Bottom of the lowest band, from local energies, in a simple cubic lattice with space group Pa3̄

A particle in the infinite continuum has H = −∇² + V, where

V = −0.6 C₁
C₁ = cos(2x + y) − cos(2x − y) + cyclic

Lengths are in units of a/2π and energies of (2πħ/a)²/2m, for a cube of side a. Reciprocal vectors G = (h, j, l) have integer entries, and |G|² = h² + j² + l². Bound the least energy E₀, which is measured from V's mean. “+ cyclic” adds the two images, under x → y → z → x, of all the terms before it in its sum.

Bounds are rounded outwards (lower ones down, upper ones up). Percentages come from the printed numbers.

Term by term V ≥ −(0.6×6) = −3.6, and subdividing the cell proves V ≥ v = −2.78. To improve on E₀ ≥ −2.78, write H = (∇ + ∇S)†·(∇ + ∇S) + ε, with S real and periodic. Here ε = V + ∇²S − |∇S|² is the local energy of exp(−S). The first term is nonnegative and annihilates exp(−S), so min ε ≤ E₀ ≤ max ε (Barta).

Build S from C₁. Each symmetrized wave C below has −∇²C = tC, so its coefficient in ∇Cᵢ·∇Cⱼ is that in CᵢCⱼ times (tᵢ + tⱼ − t)/2.

wave | t | size at most
C₁ | 5 | 6
C₂ = cos 2x + cos 2y + cos 2z | 4 | 3
C₃ = sin 2x cos y sin z + cyclic | 6 | 3
C₄ = cos 3x sin y sin 2z + cyclic | 14 | 3
C₅ = cos 4x + cos 4y + cos 4z | 16 | 3
C₆ = cos(4x + 2y) + cos(4x − 2y) + cyclic | 20 | 6

C₁² = 3 − C₂ + 4 C₃ − 4 C₄ − C₅ + (1/2) C₆, so |∇C₁|² = 15 − 3 C₂ + 8 C₃ + 8 C₄ + 3 C₅ − (5/2) C₆

For S = s₁C₁, ε has mean −15 s₁², and its terms include C₁ times −0.6 − 5 s₁.

The coefficient −0.12 would make ∇²S cancel V. Taking just that, S = −0.12 C₁ gives
ε = −0.216 + 0.0432 C₂ − 0.1152 C₃ − 0.1152 C₄ − 0.0432 C₅ + 0.036 C₆.
The waves add up to at most 1.1664 in size, so E₀ ≥ −1.383.

Tuned for the true minimum, S = −0.1 C₁ gives
ε = −0.15 − 0.1 C₁ + 0.03 C₂ − 0.08 C₃ − 0.08 C₄ − 0.03 C₅ + 0.025 C₆.
Subdivision proves −0.588 ≤ ε ≤ 0.47 everywhere.

Since min ε is concave in S, it can be maximized numerically, and then proved by subdivision. The listed waves join S in order of their terms' sizes in the last ε above. The shortfall is measured from the upper end of −0.21659 ≤ E₀ ≤ −0.21658, which Ritz's method and a Schur complement give in 599 fully symmetric functions (the ground state is positive, so it has that symmetry).

waves in S | rounded coefficient of C₁ | E₀ ≥ | relative shortfall | time
C₁ | −0.10 | −0.584 | 170% | 33 ms
+ C₃, C₄ | −0.096 | −0.579 | 167% (little gain) | 0.9 s
+ C₂, C₅, C₆ | −0.12 | −0.267 | 23% | 0.5 s
+ 6 more from the previous row's ε | −0.12 | −0.248 | 15% | 0.8 s
+ 12 more from the previous row's ε | −0.12 | −0.2226 | 2.8% | 1.2 s

The dual of the first row minimizes the energy over densities subject only to the uncertainty relation ⟨−∇²⟩ ≥ (25/4) ⟨C₁⟩²/⟨15 − 3 C₂ + 8 C₃ + 8 C₄ + 3 C₅ − (5/2) C₆⟩. These means are uncertified:

mean of | relaxed density | ground state
C₁ | 1.7 | 0.7
−∇² | 0.44 | 0.22

Second-order perturbation theory gives −0.6²×3/5 ≈ −0.2160, which is provably too high, by about 0.27% of |E₀|.